Ising trimerized chain, with J₁, J₂, J₃ and h

Each cell of an infinite trimerized chain has spins a, b and c, each ±1. A prime marks a spin of the previous cell. The energy is the sum over cells of w = J₁(ab + bc) + J₂ac′ + J₃(aa′ + bb′ + cc′) − h(a + b + c). Bound the least energy per cell, E₀, over all sequences, for (J₁, J₂, J₃, h) = (8, −9, 5, 6), (−3, −4, 7, 7) and (2, 6, 4, 15).

A sequence is a walk v → v′ on 8 states, the last cell, and w(x) is the cost of appending x. For any function u, u(v′) − u(v) telescopes, so E₀ ≥ min [w + u(v′) − u(v)] over all steps. Any cycle's mean cost is an upper bound, and the best u reaches the minimum mean cycle.

For (8, −9, 5, 6), no step is cheaper than appending +−+ to −++, so E₀ ≥ −16 − 9 − 5 − 6 = −36. Howard's policy iteration chooses one step p from each state, at first the cheapest. It keeps the best cycle, reroutes the states that miss it, and solves u(v) = w − (cycle mean) + u(v′) along p. The next round takes the steps of least w + u(v′). The table gives each round's p, after rerouting, and its u.

v | w(+++) | w(++−) | w(+−+) | w(+−−) | w(−++) | w(−+−) | w(−−+) | w(−−−) | p₁ | u₁
+++ | 4 | −10 | −26 | −8 | 8 | −6 | 10 | 28 | +−+ | 14/3
++− | 12 | 18 | −18 | 20 | −20 | −14 | −18 | 20 | −++ | 0
+−+ | −6 | −20 | −16 | 2 | −2 | −16 | 20 | 38 | ++− | 16/3
+−− | 2 | 8 | −8 | 30 | −30 | −24 | −8 | 30 | −++ | −10
−++ | −6 | −20 | −36 | −18 | 18 | 4 | 20 | 38 | +−+ | −16/3
−+− | 2 | 8 | −28 | 10 | −10 | −4 | −8 | 30 | +−+ | 8/3
−−+ | −16 | −30 | −26 | −8 | 8 | −6 | 30 | 48 | ++− | −14/3
−−− | −8 | −2 | −18 | 20 | −20 | −14 | 2 | 40 | −++ | 0

Round 1: repeating (−++ +−+ ++−) gives E₀ ≤ −76/3. Take u = u₁. Then no excess Δ = w + u(v′) − u(v) + 76/3 is negative:

v | u | Δ(+++) | Δ(++−) | Δ(+−+) | Δ(+−−) | Δ(−++) | Δ(−+−) | Δ(−−+) | Δ(−−−)
+++ | 14/3 | 88/3 | 32/3 | 0 | 8/3 | 70/3 | 52/3 | 26 | 146/3
++− | 0 | 42 | 130/3 | 38/3 | 106/3 | 0 | 14 | 8/3 | 136/3
+−+ | 16/3 | 56/3 | 0 | 28/3 | 12 | 38/3 | 20/3 | 106/3 | 58
+−− | −10 | 42 | 130/3 | 98/3 | 166/3 | 0 | 14 | 68/3 | 196/3
−++ | −16/3 | 88/3 | 32/3 | 0 | 8/3 | 130/3 | 112/3 | 46 | 206/3
−+− | 8/3 | 88/3 | 92/3 | 0 | 68/3 | 22/3 | 64/3 | 10 | 158/3
−−+ | −14/3 | 56/3 | 0 | 28/3 | 12 | 98/3 | 80/3 | 166/3 | 78
−−− | 0 | 22 | 70/3 | 38/3 | 106/3 | 0 | 14 | 68/3 | 196/3

Δ vanishes along +−+ → ++− → −++ → +−+, which repeats (++− −++ +−+), so E₀ = (3J₂ − 2J₁ − 3J₃ − 3h)/3 = −76/3. No other cycle ties. A cheapest fault, …(++− −++ +−+) ++− −++ +−− −++ +−+ (++− −++ +−+)…, pays 8/3 on −++ → +−−. Now vary h ≥ 0 alone. As E₀ is concave, certificates at the crossings and limits (not shown) prove the whole table.

a ground state | E₀ | range
(++− −−+) | −24 | 0 ≤ h ≤ 14/3
(++− −++ +−+) | (−58 − 3h)/3 | 14/3 ≤ h ≤ 46/3
(+++ +−+) | −4 − 2h | 46/3 ≤ h ≤ 26
(+++) | 22 − 3h | h ≥ 26

For (−3, −4, 7, 7), no step is cheaper than appending +++ to −−−, so E₀ ≥ −6 + 4 − 21 − 21 = −44.

v | w(+++) | w(++−) | w(+−+) | w(+−−) | w(−++) | w(−+−) | w(−−+) | w(−−−) | p₁ | u₁ | p₂ | u₂
+++ | −10 | −4 | 2 | −4 | 4 | 10 | 4 | −2 | +++ | 0 | +−− | 21
++− | −16 | 18 | −4 | 18 | −18 | 16 | −18 | 4 | −++ | −22 | −−+ | 0
+−+ | −24 | −18 | 16 | 10 | −10 | −4 | 18 | 12 | +++ | −14 | ++− | 7
+−− | −30 | 4 | 10 | 32 | −32 | 2 | −4 | 18 | −++ | −36 | −++ | 0
−++ | −24 | −18 | −12 | −18 | 18 | 24 | 18 | 12 | +++ | −14 | ++− | 7
−+− | −30 | 4 | −18 | 4 | −4 | 30 | −4 | 18 | +++ | −20 | +−+ | 14
−−+ | −38 | −32 | 2 | −4 | 4 | 10 | 32 | 26 | +++ | −28 | ++− | −7
−−− | −44 | −10 | −4 | 18 | −18 | 16 | 10 | 32 | +++ | −34 | +++ | 2

Gaps are relative to the full range of the energy per cell, from the minimum to the maximum mean cycle, 57.
Round 1: repeating (+++) gives E₀ ≤ −10. A worst step, +++ → +−−, gives E₀ ≥ −4 − 36 = −40, a gap of 53%.
Round 2: repeating (−−+ ++−) gives E₀ ≤ −25. Take u = u₂. Then no excess Δ = w + u(v′) − u(v) + 25 is negative:

v | u | Δ(+++) | Δ(++−) | Δ(+−+) | Δ(+−−) | Δ(−++) | Δ(−+−) | Δ(−−+) | Δ(−−−)
+++ | 21 | 15 | 0 | 13 | 0 | 15 | 28 | 1 | 4
++− | 0 | 30 | 43 | 28 | 43 | 14 | 55 | 0 | 31
+−+ | 7 | 15 | 0 | 41 | 28 | 15 | 28 | 29 | 32
+−− | 0 | 16 | 29 | 42 | 57 | 0 | 41 | 14 | 45
−++ | 7 | 15 | 0 | 13 | 0 | 43 | 56 | 29 | 32
−+− | 14 | 2 | 15 | 0 | 15 | 14 | 55 | 0 | 31
−−+ | −7 | 15 | 0 | 41 | 28 | 43 | 56 | 57 | 60
−−− | 2 | 0 | 13 | 26 | 41 | 12 | 53 | 26 | 57

Δ vanishes along −−+ → ++− → −−+, which repeats (++− −−+), so E₀ = J₂ − 3J₃ = −25. The only other such cycle, (+−− −++), shares no state with it, so there is no residual entropy. Now vary h ≥ 0 alone.

a ground state | E₀ | range
(++− −−+) | −25 | 0 ≤ h ≤ 12
(+++) | 11 − 3h | h ≥ 12

For (2, 6, 4, 15), no step is cheaper than appending +++ to −−−, so E₀ ≥ 4 − 6 − 12 − 45 = −59.

v | w(+++) | w(++−) | w(+−+) | w(+−−) | w(−++) | w(−+−) | w(−−+) | w(−−−) | p₁ | u₁ | p₂ | u₂
+++ | −23 | −5 | −9 | 17 | −17 | 1 | 5 | 31 | +++ | 0 | −+− | 0
++− | −43 | −9 | −29 | 13 | −13 | 21 | 9 | 51 | +++ | −20 | +++ | −18
+−+ | −31 | −13 | −1 | 25 | −25 | −7 | 13 | 39 | +++ | −8 | −+− | −8
+−− | −51 | −17 | −21 | 21 | −21 | 13 | 17 | 59 | +++ | −28 | +++ | −26
−++ | −31 | −13 | −17 | 9 | −9 | 9 | 13 | 39 | +++ | −8 | ++− | −6
−+− | −51 | −17 | −37 | 5 | −5 | 29 | 17 | 59 | +++ | −28 | +++ | −26
−−+ | −39 | −21 | −9 | 17 | −17 | 1 | 21 | 47 | +++ | −16 | ++− | −14
−−− | −59 | −25 | −29 | 13 | −13 | 21 | 25 | 67 | +++ | −36 | +++ | −34

Gaps are relative to the full range, 92.
Round 1: repeating (+++) gives E₀ ≤ −23. A worst step, +++ → −+−, gives E₀ ≥ 1 − 28 = −27, a gap of 4.3%.
Round 2: repeating (−+− +++) gives E₀ ≤ −25. Take u = u₂. Then no excess Δ = w + u(v′) − u(v) + 25 is negative:

v | u | Δ(+++) | Δ(++−) | Δ(+−+) | Δ(+−−) | Δ(−++) | Δ(−+−) | Δ(−−+) | Δ(−−−)
+++ | 0 | 2 | 2 | 8 | 16 | 2 | 0 | 16 | 22
++− | −18 | 0 | 16 | 6 | 30 | 24 | 38 | 38 | 60
+−+ | −8 | 2 | 2 | 24 | 32 | 2 | 0 | 32 | 38
+−− | −26 | 0 | 16 | 22 | 46 | 24 | 38 | 54 | 76
−++ | −6 | 0 | 0 | 6 | 14 | 16 | 14 | 30 | 36
−+− | −26 | 0 | 16 | 6 | 30 | 40 | 54 | 54 | 76
−−+ | −14 | 0 | 0 | 22 | 30 | 16 | 14 | 46 | 52
−−− | −34 | 0 | 16 | 22 | 46 | 40 | 54 | 70 | 92

Δ vanishes along −+− → +++ → −+−, which repeats (+++ −+−), so E₀ = −J₂ − J₃ − h = −25. No other cycle ties. A cheapest fault, …(+++ −+−) +++ +++ −+− (+++ −+−)…, pays 2 on +++ → +++. Now vary h ≥ 0 alone.

a ground state | E₀ | range
(+−+ −+−) | −22 | 0 ≤ h ≤ 12
(+++ −+−) | −10 − h | 12 ≤ h ≤ 16
(+++) | 22 − 3h | h ≥ 16